The hyperfine ground state of a metal ion with 6 nuclei

A spin 1/2, S₁, has H = Σ A S₁·I (model values, MHz) with 1 × ⁵¹V (I = 7/2, A = 50), 1 × ¹⁹F (I = 1/2, A = 40), 1 × ¹⁹F (I = 1/2, A = 10), 1 × ¹⁹F (I = 1/2, A = 3) and 2 × ¹⁹F (I = 1/2, A = 1). Bound the lowest energy E₀.

Bounds are rounded outwards (lower ones down, upper ones up), term by term in the sums for δ. Errors come from the printed bounds.

E₀ is at least the sum of the minima of H's parts, and for spins a ≤ b a dot product lies between −a(b+1) and ab. Nucleus by nucleus, E₀ ≥ −50×(1/2)×(7/2 + 1) − 40×(1/2)×(1/2 + 1) − 10×(1/2)×(1/2 + 1) − 3×(1/2)×(1/2 + 1) − 2×1×(1/2)×(1/2 + 1) = −153.75.

Call the groups' total spins S₂ to S₆. A star of bonds has no sign problem, so by Perron–Frobenius the ground state has each at its largest size, K = 7/2 for S₂, 1/2 for S₃, 1/2 for S₄, 1/2 for S₅ and 2×1/2 = 1 for S₆. Lieb–Mattis gives its total spin, S = |7/2 + 1/2 + 1/2 + 1/2 + 1 − 1/2| = 11/2. The collinear state gives E₀ ≤ −(1/2)×(50×7/2 + 40×1/2 + 10×1/2 + 3×1/2 + 1×1) = −101.25, and group by group E₀ ≥ −50×(1/2)×(7/2 + 1) − 40×(1/2)×(1/2 + 1) − 10×(1/2)×(1/2 + 1) − 3×(1/2)×(1/2 + 1) − 1×(1/2)×(1 + 1) = −153.25.

Slice the couplings into nested layers, each with one coupling to a sum of spins S(…):
  10 S₁·S₂ ≥ −10×(1/2)×(7/2 + 1) = −22.5
  30 S₁·S(2,3) ≥ −30×(1/2)×(4 + 1) = −75
  7 S₁·S(2,3,4) ≥ −7×(1/2)×(9/2 + 1) = −19.25
  2 S₁·S(2,3,4,5) ≥ −2×(1/2)×(5 + 1) = −6
  S₁·S(2…6) ≥ −1×(1/2)×(6 + 1) = −3.5
So E₀ ≥ −126.25.

For spin 1/2 and A > 0 the ground state has every group up and the central spin down, mixed with single flip-flops. Its energy is −ΣAK/2 − δ, where the secular equation reads δ = Σ A²K/(2ΣAK + 2δ − A). Here 2ΣAK = 405 and A²K = 50²×7/2 = 8750, 40²×1/2 = 800, 10²×1/2 = 50, 3²×1/2 = 4.5, 1²×1 = 1. The right side falls with δ, so upper and lower bounds alternate, starting from half the largest A:
  δ ≤ 25 gives δ ≥ 8750/405 + 800/415 + 50/445 + 4.5/452 + 1/454 ≥ 21.6 + 1.92 + 0.11 + 0.009 + 0.002 = 23.641
  δ ≥ 23.641 gives δ ≤ 8750/402.282 + 800/412.282 + 50/442.282 + 4.5/449.282 + 1/451.282 ≤ 21.76 + 1.95 + 0.12 + 0.02 + 0.003 = 23.853
So E₀ ≥ −(405/4 + 23.853) = −125.103, and E₀ ≤ −124.891.

From above, couple spins of sizes a and b to c (a ⊗ b → c), step by step. In a coupled state Sᵢ acts as gᵢS(X) (projection theorem), with g = 1 at first. Joining X to Y adds the energy G times the product S(X)·S(Y), where G = Σ A gᵢgⱼ over the bonds between them:
  Align S(2,3) to 4: g = 1/8 for spin 1/2 and 7/8 for spin 7/2.
  Align S(4,5,6) to 2: g = 1/4 for spin 1/2 and 1/2 for spin 1.
  S₁ with S(2,3), 1/2 ⊗ 4 → 7/2: product (15.75 − 0.75 − 20)/2 = −2.5, G = 50×(7/8) + 40×(1/8) = 48.75, energy −121.875; g scales by (0.75 − 2.5)/15.75 = −1/9 and 10/9.
  S(1,2,3) with S(4,5,6), 7/2 ⊗ 2 → 11/2: product (35.75 − 15.75 − 6)/2 = 7, G = 10×(−1/9)×(1/4) + 3×(−1/9)×(1/4) + 1×(−1/9)×(1/2) = −5/12, energy −35/12.
So E₀ ≤ −121.875 − 35/12 = −2995/24, with S = 11/2.

Diagonalizing 6 states certifies −125.049 ≤ E₀ ≤ −125.048 MHz. Measured from the upper end, and relative to the 23.798 that it gains below the collinear state, the errors are 121% for nuclei, 119% for groups, 5.1% for layers, 0.23% for δ's lower bound on E₀ and 1.1% for the coupled state. At total Sᶻ = 11/2, ⟨Sᶻ⟩ ≈ −0.395 for S₁, 3.403 for S₂, 0.492 for S₃, 0.500 for S₄, 0.500 for S₅ and 1.000 for S₆.